Stability against breakup of charges (−1, −1, −2, +4) of masses (2, 2, 1.5, 1)

Four point charges move in continuous three-dimensional space, with H = Σ pᵢ²/2mᵢ + Σᵢ<ⱼ qᵢqⱼ/rᵢⱼ and ħ = 1. Particles 1 to 4 have charges −1, −1, −2, +4 and masses 2, 2, 1.5, 1. E is the bottom of the spectrum, at zero total momentum, with identical particles symmetric in space. Labels such as 14 name groups of particles. Is there a bound state, and by how much?

All bounds are rounded outwards (lower ones down, upper ones up). Percentages come from the printed numbers and, except the first trial function's, are rounded down.

By the HVZ theorem the continuum starts at the lowest breakup into two fragments. A trial energy proves binding only against lower bounds on those. A fragment with no attraction counts as 0, and a pair with attraction −g/r and ν = 1/mᵢ + 1/mⱼ has −g²/(2ν). Triples are bounded below by a verified local energy (Barta) or by their pairs. Upper bounds come from Gaussians or from their own breakups. Rounded outwards:
14, 24: g = 4, ν = 1.5, energy [−5.3334, −5.3333]
34: g = 8, ν = 5/3, energy −19.2
124: [−9.8093, −9.7951], at least 83% below its pair 14
134, 234: [−21.5245, −21.4882], at least 11% below its pair 34

The breakups, up to symmetry, are:
fragments | their charges | energy
134 + 2 | +1, −1 | [−21.5245, −21.4882]
12 + 34 | −2, +2 | −19.2
124 + 3 | +2, −2 | [−9.8093, −9.7951]
13 + 24 | −3, +3 | [−5.3334, −5.3333]
123 + 4 | −4, +4 | 0
The lowest is 134 + 2. If the lowest breakup has oppositely charged fragments, their 1/r tail binds them. Here every breakup is of that type. So the system is bound whatever a trial function gives.

A first trial function is exp(−Σ aᵢⱼrᵢⱼ²), with a₁₄ = a₂₄ = 0.42, a₃₄ = 6.4 and the rest zero. Its kinetic energy is (3/2)Σaν ≈ (3/2)(2 × 0.42 × 1.5 + 6.4 × 5/3) ≈ 17.89. Each ⟨1/r⟩ is √(8/(πΩ)), where Ω is the pair's resistance in a network of conductances aᵢⱼ: Ω₁₂ = 4.762, Ω₁₃ = Ω₂₃ = 2.537, Ω₁₄ = Ω₂₄ = 2.381, Ω₃₄ = 0.1563. The potential energy is 0.7313 + 4 × 1.002 − 8 × 1.034 − 8 × 4.036 ≈ −35.82. The total, about −17.93, is 17% short of −21.5245.

Sums of such Gaussians, symmetrized and with every aᵢⱼ locally optimized as a random search adds terms, under a growing cap on their widths, give in ball arithmetic the upper bounds U. Margins are relative, and rounded down.
Gaussians | U | margin below −21.5245 | below −21.4882 (no proof) | seconds
1 | −19.01 | −11.7% | −11.6% | 0.03
3 | −21.80 | 1.27% | 1.45% | 0.08
8 | −22.46 | 4.34% | 4.52% | 0.3
20 | −22.5707 | 4.86% | 5.03% | 1.0
60 | −22.5889 | 4.94% | 5.12% | 2.9
200 | −22.5900 | 4.95% | 5.12% | 15

U first passes −21.5245 with three Gaussians. The system is bound, by at least 1.06. A separate splitting of H into triples gives E ≥ −22.952, so the binding energy is at most 1.47.

In the last trial state (⟨1/r⟩ is rounded so as to raise the energy, and ⟨r⟩ is uncertified):
pairs | qᵢqⱼ | ⟨1/r⟩ | ⟨r⟩ | ⟨r⟩ of the pair alone
12 | +1 | 1.2177 | 1.09 | –
13, 23 | +2 | 1.7169 | 0.826 | –
14, 24 | −4 | 1.9432 | 0.800 | 0.563
34 | −8 | 4.7148 | 0.320 | 0.313